Choosing moments to bound the energy of adenine in the Pariser–Parr–Pople model

The molecule is C₅H₅N₅, with the SMILES Nc1ncnc2[nH]cnc12. Its 10 heavy atoms, numbered in that order, have one π orbital each, and the 11 bonds are 1–2–…–10, 2–10 and 6–10. The Hamiltonian is H = −t Σ hᵢⱼ + Σ εᵢnᵢ + U Σ nᵢ↑nᵢ↓ + Σ Vᵢⱼ(nᵢ − zᵢ)(nⱼ − zⱼ), where hᵢⱼ = Σσ (c†ᵢσ cⱼσ + h.c.) hops along a bond. Here t = 2.4 eV and U = 11.13 eV. The site energy εᵢ is −10 eV on nitrogens 1 and 7, −2 eV on nitrogens 3, 5 and 9, and 0 elsewhere. The core charge zᵢ is 2 on atoms 1 and 7, and 1 elsewhere. The geometry is idealized as flat, with bonds of 1.4 Å, regular rings and radial bonds from the rings. The last sum has each pair of atoms once. At r Å apart, Vᵢⱼ is the Mataga–Nishimoto form U/(1 + Ur/14.4) rounded to 0.01 eV, which at the shortest distances gives 5.35 eV at 1.40 Å, 4.05 eV at 2.265 Å and 3.87 eV at 2.425 Å.

E₀ is the lowest energy of this finite lattice model with 12 π electrons. Which of nine families of constraints raise a lower bound on it most cheaply?

Bounds are rounded outwards (lower ones down, upper ones up). Unless stated otherwise, gaps and percentages come from the printed numbers.

The Hückel levels are −11.152, −10.616, −5.558, −4.440, −3.376, −1.867, 1.592, 2.029, 2.640 and 4.748 eV, so 12 free electrons close a shell below a gap of 3.459 eV, at a total of −74.02 eV. With the interaction, the best determinant found gives E₀ ≤ −41.533 eV, and a Lanczos vector of spin 0 over 44,100 determinants gives E₀ ≤ −43.241 eV. Their difference, 1.708 eV, serves as the correlation energy.

A ground state makes the matrix ⟨A†B⟩ positive semidefinite for A, B in any list of operators, and has ⟨A†(Σnᵢ − 12)⟩ = 0, so the least ⟨H⟩ under these conditions is a lower bound. The first list has 1, cᵢσ, nᵢ, nᵢ↑nᵢ↓, cᵢ↑cᵢ↓, the spins Sᵢ and their adjoints. Averaging over spin rotations leaves 335 unknown moments, and the bound is −52.050 eV. No state has the optimal moments found. They make atom 2 empty, single and double with probabilities p₀ = 0.000, p₁ = 0.998 and p₂ = 0.002, for which Cauchy–Schwarz limits √(⟨h₁₂⟩² + ⟨h₂₃⟩² + ⟨h₂,₁₀⟩²) to √(8p₁)(√p₀ + √p₂) = 0.13, yet they have √(0.709² + 1.322² + 1.080²) = 1.85.

At atom 2 the equations of motion are
  [c₂↑, H] = −2.4c₁↑ − 2.4c₃↑ − 2.4c₁₀↑ + 11.13n₂↓c₂↑ + φc₂↑,
  [n₂↓c₂↑, H] = 11.13n₂↓c₂↑ + φn₂↓c₂↑ − 2.4(n₂↓c₁↑ − S⁻₂c₁↓ + c†₁↓c₂↑c₂↓) − 2.4(n₂↓c₃↑ − S⁻₂c₃↓ + c†₃↓c₂↑c₂↓) − 2.4(n₂↓c₁₀↑ − S⁻₂c₁₀↓ + c†₁₀↓c₂↑c₂↓),
where φ = 5.35(n₁ − 2) + 5.35(n₃ − 1) + 5.35(n₁₀ − 1) + 3.87(n₄ − 1) + … is the potential of the other atoms.
They suggest some of these nine candidates, each taken together with adjoints, spin-rotated images and i ↔ j:
- Hubbard operators: nᵢ↓cᵢ↑ on the 10 atoms
- bond hops: c†ᵢσ cⱼσ′ on the 11 bonds
- spin-dressed electrons: Sᶻᵢcⱼ↑ + S⁻ᵢcⱼ↓ on the 11 bonds
- pair-dressed holes: c†ⱼ↓cᵢ↑cᵢ↓ on the 11 bonds
- spin twists: Sᵢ×Sⱼ on the 11 bonds
- assisted hops: Σσ (nᵢ,−σ − ½)c†ᵢσ cⱼσ on the 11 bonds
- distant charge dressings: nᵢcₖ↑ on the 15 pairs i, k two bonds apart
- distant pair dressings: c†ₖ↓cᵢ↑cᵢ↓ on the 15 pairs i, k two bonds apart
- two-site density matrices: ρ ⪰ 0 on the 11 bonds

Each round tries every candidate left. The table gives the share of the remaining gap that it closes, and in brackets the moments that it adds. Of those that close at least 2% and a third of the round's largest share, the best per added moment is kept. A row ends when its family is kept, and too large means over 3500 moments. We stop after six rounds. Figures for sets whose bounds aren't printed use unrounded values.

candidate | round 1 | round 2 | round 3 | round 4 | round 5 | round 6
Hubbard operators | 68% (135) | 61% (102)
bond hops | 78% (491) | 71% (469) | 49% (469)
spin-dressed electrons | 0% (414) | 31% (381) | 22% (557) | 33% (512)
pair-dressed holes | 35% (388) | 20% (366) | 2% (542) | 10% (512) | 16% (847)
spin twists | 0% (55) | 10% (55) | 0% (55) | 6% (165) | 2% (135) | 1% (135)
assisted hops | 32% (870) | 23% (837) | 15% (822) | 18% (1157) | 16% (1112) | 15% (1082)
distant charge dressings | 5% (655) | 5% (655) | 23% (820) | 9% (750) | 17% (1280) | too large
distant pair dressings | 4% (622) | 5% (622) | 3% (832) | 2% (822) | 7% (1287) | too large
two-site density matrices | 27% (33)

round | added | moments | largest block | seconds for the kept set | E₀ ≥ | gap/correlation energy
1 | two-site density matrices | 368 | 20 | 0.2 | −49.693 | 378%
2 | Hubbard operators | 470 | 20 | 0.3 | −45.728 | 146%
3 | bond hops | 939 | 42 | 1.1 | −44.511 | 74%
4 | spin-dressed electrons | 1451 | 42 | 2.2 | −44.091 | 50%
5 | pair-dressed holes | 2298 | 64 | 6.0 | −43.955 | 42%
6 | assisted hops | 3380 | 86 | 15 | −43.846 | 35%

The spin-dressed electrons work together with the two-site density matrices: they raise the bound by under 0.001 eV in round 1, but by 2.023 eV in round 2. Once the bond hops are in, the gain from distant charge dressings falls from 0.575 eV to 0.119 eV. Leaving one family out of the final set multiplies its gap by 1.00 (two-site density matrices), 1.19 (Hubbard operators), 2.5 (bond hops), 1.59 (spin-dressed electrons), 1.18 (pair-dressed holes) and 1.18 (assisted hops).

Here are some uncertified moments of the optima found, beside the trial state's. Spin correlations are left out where the energy needn't fix them yet.

moment | round 1 | round 2 | round 6 | trial state
⟨n₁⟩ | 1.870 | 1.815 | 1.814 | 1.815
⟨n₂⟩ | 1.023 | 0.945 | 0.928 | 0.906
⟨n₃⟩ | 1.102 | 1.222 | 1.245 | 1.254
⟨n₄⟩ | 0.971 | 0.874 | 0.892 | 0.878
⟨n₅⟩ | 1.118 | 1.204 | 1.235 | 1.238
⟨n₁↑n₁↓⟩ | 0.870 | 0.817 | 0.816 | 0.818
⟨n₂↑n₂↓⟩ | 0.089 | 0.147 | 0.152 | 0.149
⟨n₃↑n₃↓⟩ | 0.142 | 0.297 | 0.315 | 0.331
⟨n₄↑n₄↓⟩ | 0.066 | 0.109 | 0.114 | 0.117
⟨n₅↑n₅↓⟩ | 0.158 | 0.281 | 0.305 | 0.315
⟨h₁₂⟩ | 0.692 | 0.858 | 0.862 | 0.873
⟨h₂₃⟩ | 1.250 | 1.188 | 1.175 | 1.199
⟨h₂,₁₀⟩ | 1.131 | 0.996 | 0.997 | 0.967
⟨h₃₄⟩ | 1.335 | 1.203 | 1.159 | 1.145
⟨h₄₅⟩ | 1.344 | 1.284 | 1.277 | 1.315
⟨S₁·S₂⟩ | – | – | −0.070 | −0.076
⟨S₂·S₃⟩ | – | – | −0.228 | −0.219
⟨S₂·S₁₀⟩ | – | – | −0.171 | −0.143
⟨S₃·S₄⟩ | – | – | −0.237 | −0.210

The mean occupations per one-electron orbital, each rounded on its own, are:

level | round 1 | round 2 | round 6 | trial state
−11.152 | 1.927 | 1.919 | 1.908 | 1.912
−10.616 | 1.967 | 1.947 | 1.944 | 1.946
−5.558 | 1.973 | 1.969 | 1.952 | 1.952
−4.440 | 1.980 | 1.963 | 1.942 | 1.939
−3.376 | 1.945 | 1.897 | 1.909 | 1.923
−1.867 | 1.974 | 1.835 | 1.852 | 1.882
1.592 | 0.085 | 0.216 | 0.202 | 0.171
2.029 | 0.079 | 0.135 | 0.152 | 0.131
2.640 | 0.051 | 0.081 | 0.094 | 0.091
4.748 | 0.020 | 0.036 | 0.045 | 0.055

With the multipliers checked in interval arithmetic, the families kept give −43.846 ≤ E₀ ≤ −43.241 eV.